Weighted clusters for the spin-1/2 ring-exchange model on a modulated square lattice, J = (1, 0.2, 0.8), K = 0.5

Spins 1/2 sit on an infinite square lattice with a periodic pattern of couplings. Its 2D cell has five sites (A1 to A4, B), and B(−1,0) is B shifted by (−1,0) cells. Each cell's ten bonds form three symmetry classes:
class 1, J₁ = 1: A1–A4, A2–A3 (making dimers)
class 2, J₂ = 0.2: A1–B(−1,0), A2–B, A3–B(0,1), A4–B (making four-arm stars)
class 3, J₃ = 0.8: A1–A2, A1–A3(−1,0), A2–A4(0,1), A3–A4(1,1) (making squares)
H = Σ J Sᵢ·Sⱼ + K Σ R counts each bond once, with K = 0.5 and ħ = 1. Each cell has a term R on the rings A1–A2–B–A4, A1–A3(−1,0)–A2(−1,0)–B(−1,0), A1–A4–A3(−1,−1)–B(−1,0) and A2–A3–B(0,1)–A4(0,1). It is the cyclic permutation of the four spins plus its inverse. Bound the ground-state energy per site, e.

Bounds are rounded outwards (lower ones down, upper ones up). Gaps and percentages come from the printed numbers.

Let c₁, c₂, c₃ be the means of ⟨S·S⟩ over each class and r that of ⟨R⟩ over the rings. Then e = 0.4 c₁ + 0.16 c₂ + 0.64 c₃ + 0.4 r. One bond has S·S = −3/4, 1/4 at total spin 0, 1, with levels −0.75, 0.25 in class 1; −0.15, 0.05 in class 2; −0.6, 0.2 in class 3. R lies between −2 and 2. Term by term, e ≥ −(2/5) × 0.75 − (4/5) × 0.15 − (4/5) × 0.6 − (4/5) × 1 = −1.7000.

Any state bounds e from above. These repeat a unit along the given cell vectors, perhaps with commuting or disjoint gates on top, so that interval arithmetic can evaluate them on the infinite lattice.
optimized unit | repeated by | e ≤
ten unentangled spins | (1,1) (1,−1) | −0.3 + 10⁻⁶
one 10-site cluster | (1,1) (1,−1) | −0.6172
one 16-site and one 4-site cluster joined by four 4-site gates | (2,0) (0,2) | −0.6617

For Anderson's cluster bound, spread one cell's total couplings, 2 for c₁, 0.8 for c₂, 3.2 for c₃ and 2 for r, over the matching terms in a cluster, to make an operator W. Averaged over its symmetry copies, ⟨W⟩ = 5e in the ground state, so e ≥ λ/5 for its lowest eigenvalue λ. The weights can be tuned, and other terms added with weights that cancel over equivalent places, since neither changes that average. These are five of 46 clusters tried with tuned weights, each the best trade-off of bound and simplicity in its size range, except V, picked as a weaker contrast:
I, A1 with three of its four neighbours and two further sites: A1, A3(−1,0), A4, B(−1,0), A2(−1,0), A3(−1,−1)
II, A1 with its four neighbours and three further sites: A1, A2, A3(−1,0), A4, B(−1,0), A2(−1,0), A3(−1,−1), B
III, A1 with its four neighbours and six further sites: A1, A2, A3(−1,0), A4, B(−1,0), A2(−1,0), A3(−1,−1), A4(0,1), B, A3, B(0,1)
IV, a class-3 square with its eight neighbours and one further site: A1, A2, A4(0,1), A3(−1,0), A1(0,1), B(−1,1), A2(−1,0), B(−1,0), A3, B(0,1), A4, B, A1(1,0)
V, B with its four neighbours and eight further sites: B, A2, A4, A1(1,0), A3(0,−1), A1, A3, A2(0,−1), A4(1,0), A2(1,0), A4(0,1), A1(1,−1), A3(−1,−1)

The table has certified lower bounds on e, with the number of free weights in brackets. The gap is from a row's best bound to the best trial state's energy, relative to 0.7617, that state's depth below the infinite-temperature energy 0.1.
cluster | sites | bonds by class | equal weights | tuned weights | added pair terms | added four-site terms | gap | seconds
I | 6 | 2+3+2 | −1.0245 | −0.9877 (5) | −0.9872 (7) | −0.9854 (10) | 42% | 0.1
II | 8 | 2+5+3 | −0.9788 | −0.8472 (9) | −0.8324 (14) | −0.8214 (35) | 21% | 0.3
III | 11 | 3+7+5 | −0.8917 | −0.8166 (15) | −0.7948 (36) | not run | 17% | 1
IV | 13 | 4+9+5 | −0.8500 | −0.7906 (19) | −0.7692 (58) | not run | 14% | 10
V | 13 | 4+4+8 | −0.8174 | −0.8159 (1) | −0.8061 (2) | not run | 19% | 1
On IV, tuned weights close 32% of the gap from −0.8500 and added pair terms 11%.

Number the sites of V from 1 to 13. Each row's terms share its weight evenly.
for | terms | equal weight | mean in a ground state of that W | tuned weight
c₁ | 2–7, 3–6, 4–9, 5–8 | 2 | −0.390 | 2
c₂ | 1–2, 1–3, 1–4, 1–5 | 0.8 | 0.053 | 0.8
c₃ | 2–6, 3–8, 4–7, 5–9 | 1.6 | −0.317 | 1.3
c₃ | 2–11, 3–13, 4–10, 5–12 | 1.6 | −0.260 | 1.9
r | 4–7–2–1, 4–9–5–1, 6–2–1–3, 8–5–1–3 | 2 | −1.214 | 2
Equal weights let c₃ be −0.317 on 2–6 but −0.260 on the equivalent 2–11. Tuning gives these two terms the weights 0.33 and 0.48, and both means become −0.282 in a mixture of the tuned W's lowest states. For total Sᶻ = 1/2, 3/2, 5/2, 7/2, 9/2, W's lowest levels are −4.0795, −4.0795, −3.9269, −3.5292, −2.2041, and no other sector goes below the least of them. With these rounded weights, interval Cholesky factorization proves W ≥ −4.0795, so e ≥ −0.8159.

That optimum still tells apart operators that the lattice makes equivalent. Added terms equalize the set below.
added terms | mean beforehand | weight
S·S on 2–3, 2–4, 3–5, 4–5 | 0.055 | −0.64
S·S on 6–13, 7–11, 8–12, 9–10 | 0.149 | 0.64
The five earlier weights are now 2, 0.8, 1.19, 2.01, 2. With this rounding, W ≥ −4.0309, so e ≥ −0.8062, a gain of 0.0097. The table's −0.8061 comes from a separate certificate, with the weights tuned to seven decimals.

The best lower bound is the table's entry for IV with added pair terms, whose certificate isn't printed. So −0.7692 ≤ e ≤ −0.6617, which is 0.3617 to 0.4692 below the unentangled state's −0.3. Diagonalizing 20 sites with periods (2,0) (0,2) gives an uncertified −0.6958.
uncertified mean | optimum of cluster IV | best trial state | difference × coefficient in e
c₁ | −0.3245 | −0.5238 | −0.0797
c₂ | −0.0688 | 0.1246 | 0.0309
c₃ | −0.2113 | −0.2239 | −0.0081
r | −1.2329 | −0.8221 | 0.1643
The last column adds up to 0.1074, which differs from cluster IV's gap of 0.1075 owing to rounding.

Retuning cluster IV, without added terms, at other values of K gives these bounds, beside its uncertified means:
K | e ≥ | c₁ | c₂ | c₃ | r
−0.1 | −0.4791 | −0.42 | −0.33 | −0.32 | 0.66
0.1 | −0.4570 | −0.47 | −0.02 | −0.34 | −0.66
0.3 | −0.6044 | −0.43 | 0.02 | −0.27 | −1.08
0.7 | −0.9955 | −0.28 | −0.11 | −0.20 | −1.31
0.9 | −1.2091 | −0.25 | −0.14 | −0.18 | −1.35
1.3 | −1.6475 | −0.21 | −0.17 | −0.15 | −1.39
Used as a trial state at another K, the original ground state has energy e + (0.8 r)(K − 0.5), which can't be below that row's bound. Since e ≤ −0.6617, K = 1.3 gives r ≥ (−1.6475 + 0.6617)/0.64 ≥ −1.541 and K = 0.1 gives r ≤ (−0.4570 + 0.6617)/(−0.32) ≤ −0.639.